The mixture A₂B₂ in a one-dimensional trap, with contact forces

Two bosons A of mass 4 and two bosons B of mass 1 move in ℝ, each with p²/2m + ½mx² (ħ = ω = 1). A pair at distance r has V = −0.5δ(r) for AA, V = −1.5δ(r) for AB and V = 0.5δ(r) for BB. E is the ground-state energy.

Bounds, including those on the pairs' levels, are rounded outwards (lower ones down, upper ones up). The gap and percentages come from the printed numbers.

The total mass is 8 + 2 = 10. Post's identity makes H − 1/2 a sum of pair terms ½wp² + ½kr² + V, with k = mm′/10 and w = (m + m′)²/(10mm′). For gδ(r) the lowest level is η√(wk), where 2Γ(¾ − η/2)/Γ(¼ − η/2) = −γ and γ = g/(w³k)^¼.
pair | number | k | w | √(wk) | γ | η | level ≥
AA | 1 | 8/5 | 2/5 | 0.8000 | −0.8839 | −0.2109 | −0.1688
AB | 4 | 2/5 | 5/8 | 0.5000 | −2.68328 | −3.5663 | −1.7832
BB | 1 | 1/10 | 2/5 | 0.2000 | 1.7678 | 1.0498 | 0.2099
So E ≥ 0.5 − 0.1688 − 4 × 1.7832 + 0.2099 = −6.5917.

The internal kinetic energy of A₂ and B₂ can be reshared, since any normalized mix of pᵢ − P/N, pⱼ − P′/N′ and two species' relative momentum is conjugate to r, with P and P′ their total momenta. A share s from N bosons of total mass M gives like pairs w = 4s/M, and n unlike pairs √w = Σ√(s(N − 1)²/Mn) + √((M + M′)²/10MM′n). A gives 0.427 (was 4/5) to AA and 0.573 (was 1/5) to AB; B gives 0.986 (was 4/5) to AB and 0.014 (was 1/5) to BB (30 ms to optimize).
pair | w, rounded down | √(wk) | γ | η | level ≥
AA | 0.427 × 1/2 ≥ 0.21350 | 0.5845 | −1.4154 | −0.9011 | −0.5267
AB | [√(0.573 × 1/32) + √(0.986 × 1/8) + √(5/32)]² ≥ 0.77469 | 0.55667 | −2.28418 | −2.56327 | −1.4269
BB | 0.014 × 2 ≥ 0.028000 | 0.05292 | 12.99 | 1.4159 | 0.0749
Now E ≥ 0.5 − 0.5267 − 4 × 1.4269 + 0.0749 = −5.6594.

From above take exp(−½Σar²), with a = 5.2 for AA, 2.6 for AB and 0.09 for BB. A pair has ⟨r²⟩ = (1/2)R and ⟨δ⟩ = 1/√(πR), where R is its resistance in a network of conductances a. Modes within A have stiffness 2 × 5.2 + 2 × 2.6 = 15.6 and within B have stiffness 2 × 2.6 + 2 × 0.09 = 5.38. Energies are rounded up.
pair | R | (1/4)a(1/m + 1/m′) | (1/4)kR | ⟨V⟩ | all such pairs
AA | 2/15.6 ≈ 0.1282 | 0.6500 | 0.0513 | −0.7878 | −0.0865
AB | (1/2)/15.6 + (1/2)/5.38 + 1/10.40 ≈ 0.22114 | 0.8125 | 0.0222 | −1.7996 | −3.8596
BB | 2/5.38 ≈ 0.3717 | 0.0450 | 0.0093 | 0.4627 | 0.5170
With the centre of mass, E ≤ −2.9291.

So −5.6594 ≤ E ≤ −2.9291. The gap 2.7303 is 32% of the trial state's Σ|⟨V⟩| = 8.45, and resharing closed 25% of Post's. Gaussians of the unrounded widths overshoot the reshared levels by totals of 0.2065 for AA, 2.1012 for AB and 0.4159 for BB, leaving 0.0067 for the trial state's extra kinetic energy and rounding. Attraction wins, as E is below the free 2. Without the trap this state has internal energy −3.578 or less, so some of the atoms bind by themselves.

Changing only AB gives:
V for AB | A's share to AB | Post | reshared | upper
1.5δ(r) | 0.11 | 2.863 | 2.876 | 4.117
−0.75δ(r) | 0.311 | −1.042 | −0.955 | −0.065
−3δ(r) | 0.771 | −28.242 | −22.554 | −13.257